Foreseeing from small pieces where a 2-RDM bound needs help: 10 electrons in 8 orbitals of formyl cyanide with its O–C2 bond stretched to 1.40 Å

Formyl cyanide (C₂HNO, SMILES O=CC#N, with its heavy atoms numbered from the left), with its O–C2 bond stretched from 1.20 to 1.40 Å. It lies in the xy plane. Bond lengths in Å: C2–C3 1.45. We keep 10 electrons in 8 localized RHF/6-31G orbitals, and freeze the other 18. Filled in the mean field: 1 = σ(O–C2), 2 = s(O), 3 = σ(C2–C3), 4 = p(O), 5 = πz(O–C2). Empty: 6 = πz*(O–C2), 7 = σ*(O–C2), 8 = σ*(C2–C3).

H = Σ h_pq E_pq + ½ Σ (pq|rs)(E_pq E_rs − δ_qr E_ps), where E_pq = a_p†a_q + b_p†b_q, and a and b annihilate up and down electrons. Our bounds are for this finite model, defined by these rounded integrals, with h_pq = h_qp, (pq|rs) = (qp|rs) = (rs|pq) and all others zero. Repulsion integrals under 15 were replaced by their mean field. All energies are in millihartree.
h11 = −5889, h22 = −5839, h33 = −4134, h44 = −5457, h55 = −4938, h66 = −4404, h77 = −4787, h88 = −3256, h12 = −442, h13 = −95, h14 = 33, h17 = −687, h18 = −61, h23 = 8, h27 = −160, h28 = −18, h34 = 82, h37 = 215, h38 = −441, h48 = −202, h56 = −744, h78 = 79
(11|11) = 779, (11|22) = 552, (11|33) = 386, (11|44) = 609, (11|55) = 563, (11|66) = 535, (11|77) = 704, (11|88) = 430, (22|22) = 860, (22|33) = 245, (22|44) = 737, (22|55) = 575, (22|66) = 466, (22|77) = 560, (22|88) = 271, (33|33) = 718, (33|44) = 272, (33|55) = 331, (33|66) = 428, (33|77) = 403, (33|88) = 666, (44|44) = 767, (44|55) = 559, (44|66) = 464, (44|77) = 585, (44|88) = 300, (55|55) = 535, (55|66) = 490, (55|77) = 541, (55|88) = 356, (66|66) = 533, (66|77) = 538, (66|88) = 459, (77|77) = 682, (77|88) = 448, (88|88) = 671
(12|12) = 31, (14|14) = 47, (15|15) = 53, (16|16) = 25, (17|17) = 190, (18|18) = 18, (24|24) = 129, (25|25) = 81, (26|26) = 54, (27|27) = 56, (36|36) = 23, (37|37) = 18, (38|38) = 154, (45|45) = 25, (47|47) = 28, (56|56) = 164, (57|57) = 27, (67|67) = 37, (68|68) = 27, (78|78) = 27
(11|12) = 49, (11|17) = 63, (11|27) = 75, (11|34) = −16, (11|37) = −34, (11|38) = 90, (11|48) = 19, (11|56) = 58, (22|17) = 181, (22|27) = −64, (22|28) = 18, (22|37) = −26, (22|38) = 36, (22|48) = 67, (22|56) = 219, (33|14) = −16, (33|17) = −89, (33|18) = 30, (33|27) = 41, (33|38) = −15, (33|48) = −34, (33|56) = −99, (33|78) = −17, (44|12) = 41, (44|17) = 174, (44|37) = −27, (44|38) = 41, (44|48) = 63, (44|56) = 179, (55|12) = 28, (55|17) = 77, (55|27) = 25, (55|37) = −21, (55|38) = 60, (55|48) = 28, (55|56) = 98, (66|27) = 37, (66|38) = 90, (77|12) = 29, (77|17) = 53, (77|27) = 55, (77|37) = −26, (77|38) = 96, (77|48) = 21, (77|56) = 48, (88|17) = −99, (88|18) = 21, (88|27) = 46, (88|48) = −32, (88|56) = −101
(12|17) = 33, (12|27) = 33, (12|56) = 19, (14|24) = 45, (14|47) = 29, (14|78) = 15, (15|25) = 32, (15|26) = 30, (15|67) = 39, (16|25) = 15, (16|57) = 25, (17|38) = −36, (17|48) = 36, (17|56) = 138, (18|78) = −19, (24|28) = 21, (24|47) = 24, (25|26) = 65, (26|67) = 18, (27|38) = 15, (27|56) = −22, (35|36) = −15, (35|68) = −16, (36|68) = 23, (37|78) = 17, (38|56) = −32, (45|46) = 18, (48|56) = 35

We want to raise a lower bound on the energy E of the lowest singlet. In a large molecule, trying every condition would be too slow. Can small pieces of it, as in the method of increments, tell us which to add? The variational 2-RDM (two-electron reduced density matrix) lower bound, or bootstrap, is a semidefinite program. Its unknowns are the one- and two-body moments (expectation values), and it minimizes ⟨H⟩ under conditions that the true state meets. The moments that it finds, the minimizer, need not be those of any state. They can be taken real, and averaged over spin rotations and the changes of orbitals' signs that leave H unchanged. We start with the sum rules ⟨N⟩ = 10, ⟨E_pq N⟩ = 10⟨E_pq⟩ and ⟨S²⟩ = 0, and with ⟨O†O⟩ ≥ 0 for every O that removes two electrons (the P condition), adds two (Q) or moves one (G). At each step we try several further conditions, and keep the cheapest that gains at least two thirds as much as the best.

For orbital 1, say, n1 = E11, m1 = 2 − n1, S1 is its spin, and z1, s1 and d1 project on zero, single and double occupation. A configuration lists the number of electrons in each orbital. The upper bound comes from a truncated configuration-interaction (CI) trial state, here multireference CISD (up to two electrons moved from 22222000 or 22220200), at −30379.307. Its main configurations, with their weights rounded down, are 22222000 91.5%, 22220200 4.0%, 12221110 1.6%, 02222020 0.59%, 22221100 0.55%, 22022002 0.42%. We build several such states with the help of full CI, which is affordable here, and pick one with a small error. Full CI also guides the search, by showing how much is left to gain. Numbers are computed in floating point unless they are called proved. Proved bounds are rounded outwards. Unproved energies and gains can be off by 1 in their last digit, as we round them so that they add up. Working uses the printed numbers, an expectation value given without working uses the unrounded moments, and a 0 may be a small number rounded.

We group each empty orbital with the filled one with which it has the largest exchange integral (pq|pq), which gives {1,7}, {2}, {3,8}, {4} and {5,6}. A piece is a few of these groups, with the other orbitals frozen at their mean-field occupations. P, Q and G are exact for two electrons or two holes, so the error starts with pairs of groups. We compare them with the lowest singlet of each such piece that has two to four empty orbitals.
piece | filled orbitals | largest integral that excites both | gap
{1,3,7,8} | σ(O–C2) and σ(C2–C3) | (17|38) = −36 | 0.456
{1,5,6,7} | σ(O–C2) and πz(O–C2) | (17|56) = 138 | 2.715
{3,5,6,8} | σ(C2–C3) and πz(O–C2) | (38|56) = −32 | 1.160
If these errors simply added, the whole bound's would be 4.331.

Step 1. P, Q and G give −30390.534, which leaves a gap of 11.227. We show a few of the moments, rounded, in units of 10⁻⁴. We mostly pick ones that differ a lot from the trial state's, or that a test below depends on.
moment | meaning | trial state | minimizer
d8 | σ*(C2–C3) doubly occupied | 45 | 68
m4 | holes in p(O) | 32 | 121
n6 | electrons in πz*(O–C2) | 1157 | 1370
m3m5 | holes in σ(C2–C3) times holes in πz(O–C2) | 18 | 128
m3n8 | holes in σ(C2–C3) times electrons in σ*(C2–C3) | 190 | 288
S4·S8 | spin correlation of p(O) and σ*(C2–C3) | −19 | −25
E71E65 | electrons from σ(O–C2) to σ*(O–C2) and from πz(O–C2) to πz*(O–C2) | −2295 | −2474
Against the trial state, the minimizer changes the terms of H that move no electrons by +19.10. Among the others, it saves most on moving two electrons from σ(O–C2) and πz(O–C2) to πz*(O–C2) and σ*(O–C2) (−5.77), then a pair from σ(C2–C3) to σ*(C2–C3) (−3.74), then a pair from σ(O–C2) to σ*(O–C2) (−3.42).
With K = n6 + n7 + n8 electrons excited, ⟨K(K − 1)⟩/⟨K⟩ would be 1 for double excitations alone. It is 1.04 in the trial state and 1.45 in the minimizer, whose excitations come in larger bunches.

To find the numbered tests, we scan thousands of simple inequalities at the minimizer, and pick a few that it breaks, favouring short ones with a large estimated gain.

(1) An odd number of electrons in σ(C2–C3), πz(O–C2) and σ*(C2–C3) leaves a net spin. With Y = m3 − m5 − n8 + 1 and T = S3 + S5 + S8, Y + 2Tz is odd, so its square is at least 1, and averaging over rotations gives 3Y² + 4T² ≥ 3.
⟨Y²⟩ = ⟨1 + 3 m3 − m5 − n8 + 2 z3 + 2 z5 + 2 d8 − 2 m3m5 − 2 m3n8 + 2 m5n8⟩ = 10000 + 3(154) − 1253 − 161 + 2(73) + 2(475) + 2(68) − 2(128) − 2(288) + 2(81) = 9610
⟨T²⟩ = ⟨¾ s3 + ¾ s5 + ¾ s8 + 2 S3·S5 + 2 S3·S8 + 2 S5·S8⟩ = ¾(8) + ¾(303) + ¾(26) + 2(−14) + 2(−5) + 2(0) ≈ 215
⟨3Y² + 4T² − 3⟩ = 3(9610) + 4(215) − 30000 = −310, which is impossible. The trial state gives 150.

(2) W = 2 S4·S8 − S7·S8 vanishes unless σ*(C2–C3) has an unpaired electron. If only orbital 4 has one too, W ≥ −3/2, and if only 7 has, W ≥ −¼. If both have, W is ¼ in the quartet and −¼ ± ½√7 in the doublets. So, rounding down, W ≥ −(13/8) s8.
⟨(13/8) s8 + 2 S4·S8 − S7·S8⟩ = (13/8)(26) + 2(−25) − 9 = −16.75, which is impossible. The trial state gives 22.7.

Erdahl's T1 condition is ⟨O†O + OO†⟩ ≥ 0 for any sum O of products of three annihilators. The three-body terms cancel. Braces limit O to some orbitals. We can ask that a few orbitals have a positive reduced density matrix, with only the electron numbers and spins that the other orbitals can complete. Its higher moments are new unknowns, shared with any other condition on those orbitals.
A condition's cost is its number of Lagrange multipliers: one for an equation or inequality, and r(r + 1)/2 for each spin block with r rows, which makes 6304 for P, Q and G. Its gain is the rise in the bound when we add it and solve again. Its gain in its piece is defined in the same way, for the piece made of its own orbitals, with the conditions kept so far that lie there.
condition | cost | gain in its piece | gain
T1 on {1,3,7,8} | 220 | 0.441 | 0.281
T1 on {1,5,6,7} | 220 | 1.741 | 0.096
T1 on {3,5,6,8} | 220 | 1.133 | 0.547
density matrix of {1,3,7,8} | 902 | 0.456 | 1.259
density matrix of {1,5,6,7} | 902 | 2.715 | 1.215
density matrix of {3,5,6,8} | 902 | 1.160 | 1.361
We keep the density matrix of {3,5,6,8}, and the gap falls to 9.866.

Step 2.
moment | meaning | trial state | minimizer
n6 | electrons in πz*(O–C2) | 1157 | 1351
m3n7 | holes in σ(C2–C3) times electrons in σ*(O–C2) | 11 | 165
n7n8 | electrons in σ*(O–C2) times electrons in σ*(C2–C3) | 14 | 152
S4·S6 | spin correlation of p(O) and πz*(O–C2) | 0 | −30
E71E65 | electrons from σ(O–C2) to σ*(O–C2) and from πz(O–C2) to πz*(O–C2) | −2295 | −2496
⟨K(K − 1)⟩/⟨K⟩ is 1.34, against 1.04 in the trial state.

T2 is like T1, but for products of a creator followed by two annihilators. The negative eigenvalues of the whole T1 matrix, over spin orbitals, add up to −1035 in those units, with most weight on products of the orbitals 358 (10%), 468 (8%), 167 (6%) and 368 (6%). Those of T2 add up to −6760, led by 6†38 (2%), 5†16 (2%), 5†56 (2%) and 6†57 (2%).

(3) This tests the amplitude for moving two electrons from p(O) and σ*(O–C2) to σ(O–C2) and σ*(C2–C3) with the T2 operators u = E78a3, v = E14a3 and w = n6a8, writing (u,v) for ⟨u†v + vu†⟩.
(u,u) = ⟨n8 + ½ m3n7 − ½ m3n8 − ½ n7n8 − 2 S7·S8⟩ = 155 + ½(165) − ½(268) − ½(152) − 2(13) = 1.5
(v,v) = ⟨m1 − ½ m1m3 − ½ m1m4 + ½ m3m4 − 2 S1·S4⟩ = 397 − ½(70) − ½(43) + ½(92) − 2(−1) = 388.5
(w,w) = ⟨n6 + 2 d6⟩ = 1351 + 2(511) = 2373
(u,v) = ⟨E14E87⟩ = −115
(u,w) = ⟨−½ E73n6⟩ = −½(−281) = 140.5
(v,w) = 0
For O = 14u + 4v − w, (O,O) = 196(1.5) + 16(388.5) + 2373 + 112(−115) − 28(140.5) − 8(0) = −7931, which is impossible. The trial state gives 5345.

(4) An odd number of electrons in πz*(O–C2) leaves a net spin. With Y = n6 − 1 and T = 2 S4 + S6 + 2 S8, Y + 2Tz is odd, so 3Y² + 4T² ≥ 3.
⟨Y²⟩ = ⟨1 − n6 + 2 d6⟩ = 10000 − 1351 + 2(511) = 9671
⟨T²⟩ = ⟨3 s4 + ¾ s6 + 3 s8 + 4 S4·S6 + 8 S4·S8 + 4 S6·S8⟩ = 3(61) + ¾(329) + 3(27) + 4(−30) + 8(−22) + 4(−7) ≈ 187
⟨3Y² + 4T² − 3⟩ = 3(9671) + 4(187) − 30000 = −239, which is impossible. The trial state gives 118.

Doublet or quartet limits O to that spin.
condition | cost | gain in its piece | gain
T1 on {1,3,7,8} | 220 | 0.441 | 0.333
quartet T2 on {1,3,7,8} | 300 | 0.441 | 0.115
quartet T2 on {1,5,6,7} | 300 | 1.741 | 0.512
quartet T2 on {3,5,6,8} | 300 | 0.000 | 0.000
T1 on {2,3,5,6,8} | 875 | 0.000 | 0.047
density matrix of {1,3,7,8} | 902 | 0.456 | 1.372
density matrix of {1,5,6,7} | 902 | 2.715 | 1.250
quartet T2 on {2,3,5,6,8} | 1275 | 0.000 | 0.096
We keep the density matrix of {1,3,7,8}, and the gap falls to 8.494.

Step 3.
moment | meaning | trial state | minimizer
m4 | holes in p(O) | 32 | 96
n6 | electrons in πz*(O–C2) | 1157 | 1321
m3n8 | holes in σ(C2–C3) times electrons in σ*(C2–C3) | 190 | 232
m4n8 | holes in p(O) times electrons in σ*(C2–C3) | 25 | 84
E71E65 | electrons from σ(O–C2) to σ*(O–C2) and from πz(O–C2) to πz*(O–C2) | −2295 | −2499
⟨K(K − 1)⟩/⟨K⟩ is 1.23, against 1.04 in the trial state.

(5) An odd number of electrons in σ(C2–C3), p(O) and σ*(C2–C3) leaves a net spin. With Y = m3 + m4 − n8 − 1 and T = S3 + S4 + S8, Y + 2Tz is odd, so 3Y² + 4T² ≥ 3.
⟨Y²⟩ = ⟨1 − m3 − m4 + 3 n8 + 2 z3 + 2 z4 + 2 d8 + 2 m3m4 − 2 m3n8 − 2 m4n8⟩ = 10000 − 134 − 96 + 3(155) + 2(56) + 2(17) + 2(55) + 2(38) − 2(232) − 2(84) = 9935
⟨T²⟩ = ⟨¾ s3 + ¾ s4 + ¾ s8 + 2 S3·S4 + 2 S3·S8 + 2 S4·S8⟩ = ¾(21) + ¾(62) + ¾(46) + 2(3) + 2(−9) + 2(−33) = 18.75
⟨3Y² + 4T² − 3⟩ = 3(9935) + 4(18.75) − 30000 = −120, which is impossible. The trial state gives 17.2.

T2′ extends T2 by letting each of its two squares add its own single annihilators, on any of the same orbitals, to O.
From here on, if no candidate gains much, we also try T2′ on one or two pieces of three groups, which we pick by an estimate on the whole molecule.
condition | cost | gain in its piece | gain
T1 on {1,5,6,7} | 220 | 1.741 | 0.144
quartet T2 on {1,3,7,8} | 300 | 0.000 | 0.000
density matrix of {1,5,6,7} | 902 | 2.715 | 1.307
quartet T2 on {1,4,5,6,7} | 1275 | 2.015 | 0.577
quartet T2 on {2,3,5,6,8} | 1275 | 0.000 | 0.000
T2′ on {3,5,6,8} | 2928 | 0.000 | 0.000
We keep the density matrix of {1,5,6,7}, and the gap falls to 7.187.

Step 4.
moment | meaning | trial state | minimizer
m4 | holes in p(O) | 32 | 74
n6 | electrons in πz*(O–C2) | 1157 | 1292
n7n8 | electrons in σ*(O–C2) times electrons in σ*(C2–C3) | 14 | 78
E71E65 | electrons from σ(O–C2) to σ*(O–C2) and from πz(O–C2) to πz*(O–C2) | −2295 | −2508
E84E65 | electrons from p(O) to σ*(C2–C3) and from πz(O–C2) to πz*(O–C2) | −696 | −1037
Against the trial state, the minimizer changes the terms of H that move no electrons by +15.76. Among the others, it saves most on moving two electrons from σ(O–C2) and πz(O–C2) to πz*(O–C2) and σ*(O–C2) (−5.64), then two electrons from p(O) and πz(O–C2) to πz*(O–C2) and σ*(C2–C3) (−2.39), then a pair from σ(C2–C3) to σ*(C2–C3) (−1.84).

The negative eigenvalues of T1 add up to −404, led by 368 (14%), 358 (12%), 138 (9%) and 467 (7%). Those of T2 add up to −2881, led by 7†38 (3%), 5†56 (2%), 6†56 (2%) and 6†38 (2%).

condition | cost | gain in its piece | gain
T1 on {1,3,7,8} | 220 | 0.000 | 0.000
T1 on {1,5,6,7} | 220 | 0.000 | 0.000
quartet T2 on {3,5,6,8} | 300 | 0.000 | 0.000
T1 on {1,2,5,6,7} | 875 | 0.393 | 0.053
T1 on {1,3,4,7,8} | 875 | 0.033 | 0.123
quartet T2 on {1,4,5,6,7} | 1275 | 0.000 | 0.000
T2′ on {1,2,3,7,8} | 10455 | 0.032 | 0.355
T2′ on {1,2,5,6,7} | 10455 | 1.538 | 0.758
T2′ on {1,3,4,7,8} | 10455 | 0.078 | 0.781
The last addition has cut the gain of quartet T2 on {1,4,5,6,7} from 0.577 to 0.000. We keep T2′ on {1,3,4,7,8}, and the gap falls to 6.406.

Step 5.
moment | meaning | trial state | minimizer
m4 | holes in p(O) | 32 | 67
n6 | electrons in πz*(O–C2) | 1157 | 1274
n7 | electrons in σ*(O–C2) | 384 | 442
E71² | a pair from σ(O–C2) to σ*(O–C2) | −1600 | −1707
E71E65 | electrons from σ(O–C2) to σ*(O–C2) and from πz(O–C2) to πz*(O–C2) | −2295 | −2494

condition | cost | gain in its piece | gain
T1 on {1,5,6,7} | 220 | 0.000 | 0.000
quartet T2 on {1,3,7,8} | 300 | 0.000 | 0.000
T1 on {1,3,4,7,8} | 875 | 0.000 | 0.000
quartet T2 on {2,3,5,6,8} | 1275 | 0.000 | 0.000
T1 on {1,3,5,6,7,8} | 2695 | 0.141 | 0.075
T2′ on {3,5,6,8} | 2928 | 0.000 | 0.000
T2′ on {1,2,5,6,7} | 10455 | 1.538 | 0.855
T2′ on {3,4,5,6,8} | 10455 | 0.145 | 0.091
We keep T2′ on {1,2,5,6,7}, and the gap falls to 5.551.

Step 6.
moment | meaning | trial state | minimizer
m4 | holes in p(O) | 32 | 70
n6 | electrons in πz*(O–C2) | 1157 | 1250
n7 | electrons in σ*(O–C2) | 384 | 441
E64E85 | electrons from p(O) to πz*(O–C2) and from πz(O–C2) to σ*(C2–C3) | 360 | 636
E71E65 | electrons from σ(O–C2) to σ*(O–C2) and from πz(O–C2) to πz*(O–C2) | −2295 | −2482

The negative eigenvalues of T1 add up to −186, led by 368 (20%), 358 (16%), 566 (6%) and 167 (6%). Those of T2 add up to −1343, led by 5†56 (4%), 6†56 (4%), 6†38 (3%) and 3†36 (3%).

condition | cost | gain in its piece | gain
T1 on {1,3,7,8} | 220 | 0.000 | 0.000
quartet T2 on {3,5,6,8} | 300 | 0.000 | 0.000
T1 on {2,3,5,6,8} | 875 | 0.000 | 0.001
quartet T2 on {1,4,5,6,7} | 1275 | 0.000 | 0.000
T2′ on {1,2,3,7,8} | 10455 | 0.032 | 0.019
T2′ on {3,4,5,6,8} | 10455 | 0.145 | 0.068
T2′ on {1,3,5,6,7,8} | 30201 | 1.017 | 0.579
We keep T2′ on {1,3,5,6,7,8}, and the gap falls to 4.972.

At three of the six steps, a condition with the largest gain in its piece also gained most in the whole. These six additions cost 53817. Leaving out each addition in turn would lose 0.009, 0.007, 0.056, 0.723, 0.873 and 0.579. For comparison, P, Q and G would leave 6.176 with all of T1 at a cost of 15792, or 2.083 with all of T2′ at a cost of 164856.

For the conditions that we kept, the Lagrange multipliers write H as a constant plus terms with nonnegative expectation values (a sum-of-squares certificate, too long to print). Rounding them and the trial state, checking in exact arithmetic and rounding the result outwards proves −30384.280 ≤ E ≤ −30379.306.
Evaluating the certificate in the trial state shows where the remaining gap is, rounded so as to add up: 0.178 in P, 0.474 in Q, 2.265 in G, 0.062 in the density matrix of {3,5,6,8}, 0.036 in the density matrix of {1,3,7,8}, 0.147 in the density matrix of {1,5,6,7}, 0.343 in T2′ on {1,3,4,7,8}, 0.587 in T2′ on {1,2,5,6,7} and 0.880 in T2′ on {1,3,5,6,7,8}. Full CI gives −30380.804, so 1.497 of the gap is the trial state's own error.